10 repelling beads joined by 15 springs

Classical beads a to j move in a plane. Each of the springs ab, bc, bi, bj, cd, cf, ci, de, df, dj, fg, fi, gh, gi, gj has the energy r²/2, and each of the 45 pairs of beads adds −ln r, r being their distance. Springs can cross. Enclose the lowest energy E₀.

Bounds are rounded outwards (lower ones down, upper ones up), the best c down, and energies in other dimensions up. Unless stated otherwise, gaps come from the printed bounds, and shares of the gap are rounded so that they add up.

For any w > 0, −ln r ≥ m(w) − wr²/2 with m = (1 + ln w)/2, and equality at w = 1/r². Giving each pair a weight w leaves Σ m(w) plus a quadratic form in the positions, with the matrix Ω = L − L(w), where L is the springs' graph Laplacian and L(w) that of the weights. So Ω ⪰ 0 proves E₀ ≥ Σ m(w).

Equal weights. The degrees are 1, 4, 4, 4, 1, 4, 4, 1, 4, 3, and det(λ − L) = λ(λ³ − 10λ² + 27λ − 14)²(λ³ − 10λ² + 27λ − 20). Its lowest nonzero root, 0.676596, must cover the eigenvalue 10w of L(w), so w = 0.06765 (rounded down) and E₀ ≥ −38.11.

Paths. There are 15, 18, 9, 3 pairs at graph distances D = 1, 2, 3, 4. Try w = c/D². By Cauchy–Schwarz a pair's r² is at most D times the sum of r² along a shortest path, so it loads each spring there by c/D, shared equally among such paths. The loads, divided by c, are
ab de gh: 1 + 3/2 + 3/3 + 2/4 = 4
bj dj gj: 1 + 3/2 + 2/3 + 1/4 = 3.4167
bc bi cd df fg gi: 1 + (5/2)/2 + (3/2)/3 + (1/2)/4 = 2.875
cf ci fi: 1 + 1/2 + 1/3 = 1.8333
Loads up to 1 keep Ω ⪰ 0, so c ≈ 0.2500. The unrounded c gives m ≈ −0.1931, −0.8863, −1.2918, −1.5794 and E₀ ≥ −35.22. Testing Ω directly allows c = 0.3382, for −28.42.

Free weights. E is convex in the Gram matrix of the beads, so its minimum in 9 dimensions is easy to find, and its unrounded distances give the best w, here rounded down.
pairs | D | r | w | m | r in 2D
ab de gh | 1 | 2.122 | 0.222 | −0.2525 | 2.11–2.12
bc bi cd df fg gi | 1 | 1.626 | 0.378 | 0.0136 | 1.25–1.89
bj dj gj | 1 | 1.896 | 0.278 | −0.1401 | 1.18–2.16
cf ci fi | 1 | 1.271 | 0.619 | 0.2602 | 1.28–1.44
ac ai ce ef fh hi | 2 | 3.615 | 0.0765 | −0.7852 | 3.33–3.92
aj ej hj | 2 | 3.880 | 0.0664 | −0.8560 | 3.29–4.24
bd bg dg | 2 | 2.967 | 0.113 | −0.5902 | 3.07–3.22
bf cg di | 2 | 2.533 | 0.155 | −0.4322 | 2.49–2.80
cj fj ij | 2 | 1.641 | 0.371 | 0.0042 | 0.91–1.62
ad ag be bh dh eg | 3 | 4.916 | 0.0413 | −1.0934 | 5.00–5.19
af ch ei | 3 | 4.636 | 0.0465 | −1.0342 | 4.60–4.92
ae ah eh | 4 | 6.629 | 0.0227 | −1.3927 | 6.69–6.99
Ω has the diagonal 0.384, 2.28, 1.281, 2.28, 0.384, 1.281, 2.28, 0.384, 1.281, 0.854, and exact elimination finds only the positive pivots 0.384, 0.705, 0.956, 1.96, 0.08, 0.09, 0.436, 0.002, 0.002. So E₀ ≥ −24.50. Weights of 14 digits (<0.01 s) give −24.46, and with the best of 150 descents in 2D,
−24.46 ≤ E₀ ≤ −23.46.

Relative to the spring energy, which the virial theorem fixes at 22.5, the gap is 65% with equal weights, 52% with paths, 22% with the best c and 4.4% with free weights. The relaxed optimum spans 3 dimensions (numerically), with Σx² = 27.2, 27.2, 2.00 along its principal axes. The trial has Σx² = 30.6, 27.7. Of the gap, from unrounded values, 1.7% is the quadratic form Ω, and the tangents lose 98.3%, led by the rows of cj (48.4%), bj (20.7%) and bc (17.0%). The best energies found in 1D (−16.39) and in 3D (−24.45) obey the same bound.